Casimir inequalities for a spin-(½, 1, ½, ½) Heisenberg strip with four sites, one square and one pendant spin per cell

Each cell n ∈ ℤ has spins aₙ, bₙ, cₙ and dₙ of lengths ½, 1, ½ and ½ (ħ = 1), and

H = Σₙ [aₙ·bₙ + bₙ·aₙ₊₁ + aₙ·cₙ + cₙ·aₙ₊₁ + cₙ·dₙ].

Bound the ground-state energy per cell, e, in exact rationals by adding angular momenta.

Bounds and percentage ranges are rounded outwards (lower ends down, upper ends up), but a fraction's decimal after ≈ is rounded to the nearest. The gap and percentages come from the printed bounds.

Averaged over n, let x = ⟨aₙ·bₙ + bₙ·aₙ₊₁⟩/2, y = ⟨aₙ·cₙ + cₙ·aₙ₊₁⟩/2 and z = ⟨cₙ·dₙ⟩, so that e = 2x + 2y + z. A block here is two groups of spins, with one coupling inside each and one between them. The pairs in a group of total length A add up to [A(A + 1) − Σs(s + 1)]/2, and groups of lengths A ≥ B have a scalar product in [−B(A + 1), AB]. A block's lowest level, averaged over its images under the lattice's symmetries, is a linear inequality on the means, and a linear program combines these.

Single bonds give x ≥ −1, y ≥ −3/4 and z ≥ −3/4, so e ≥ −2 − 3/2 − 3/4 = −17/4 = −4.25.

Blocks of three spins:
- a₂·(b₁ + b₂) ≥ −½×(2 + 1), so x ≥ −3/4 (the last optimum had −1).
- c₁·(a₁ + a₂) ≥ −½×(1 + 1), so y ≥ −1/2 (was −3/4).
- c₁·(d₁ + a₂) ≥ −½×(1 + 1), so y + z ≥ −1 (was −3/2).
Then e = 2x + y + (y + z) ≥ −3/2 − 1/2 − 1 = −3. An optimal point is x = −3/4, y = −1/2, z = −1/2.

Blocks of four spins:
- a₂·(b₁ + c₁ + b₂) ≥ −½×(5/2 + 1), so 2x + y ≥ −7/4 (was −2).
Then e = (2x + y) + (y + z) ≥ −7/4 − 1 = −11/4 = −2.75. An optimal point is x = −3/4, y = −1/4, z = −3/4. Such blocks of five or six gain nothing in x, y and z alone.

All two-group blocks of up to six among seven consecutive spins (ordered a₁, b₁, c₁, d₁, a₂, …), with 17 unknowns, stay at −11/4.

From above, take products of blocks in which two groups at full length are coupled to their least total spin. The projection theorem gives the moments, and a bond between blocks has their product. Periods of 1 and 2 cells were searched.
- Single spins, repeated every cell: point a₁, d₁ up and b₁, c₁ down. Then x = −1/2, y = −1/4 and z = −1/4, so e ≤ −7/4 = −1.75.
- Pairs, repeated every cell: couple b₁ with a₁ to total spin ½, pointing up, so that ⟨a₁·b₁⟩ = −1, ⟨bᶻ₁⟩ = 2/3 and ⟨aᶻ₁⟩ = −1/6; couple c₁ with d₁ to a singlet, so that ⟨c₁·d₁⟩ = −3/4. Then x = (−1 − 1/9)/2 = −5/9, y = 0 and z = −3/4, so e ≤ −67/36 ≈ −1.8611.
- Up to five spins, repeated every two cells: couple b₁ + c₁ + b₂ (spin 5/2) with a₁ + a₂ (spin 1) to total spin 3/2, pointing up, so that, for example, ⟨a₁·c₁⟩ = −7/20, ⟨a₁·b₁⟩ = −7/10, ⟨cᶻ₁⟩ = 21/50, ⟨bᶻ₁⟩ = 21/25 and ⟨aᶻ₁⟩ = −3/10; couple c₂ with d₂ to a singlet, so that ⟨c₂·d₂⟩ = −3/4; point d₁ down. Then x = (−3×7/10 − 63/250)/4 = −147/250, y = (−2×7/20 + 2×0)/4 = −7/40 and z = (−21/100 − 3/4)/2 = −12/25, so e ≤ −1003/500 = −2.006.

Numerically, locally translation-invariant density matrices on 9 spins certify e ≥ −2.475 (0.6 s for the best cluster tried), and a matrix-product state of bond dimension 32 certifies e ≤ −2.448 (0.6 s). The gap between the rational bounds −11/4 and −1003/500 is 0.744, about 30% of |e| ≈ 2.448. By the numerical bounds, the rational lower bound's own error is 36 to 41% of that gap.

The matrix-product state has x = −0.683, y = −0.233 and z = −0.617 (uncertified). Its excess over −11/4 is the sum of each inequality's slack times its multiplier:

inequality | slack | multiplier | product
2x + y ≥ −7/4 | 0.151 | 1 | 0.151
y + z ≥ −1 | 0.150 | 1 | 0.150

These products, from the rounded means, add up to 0.301.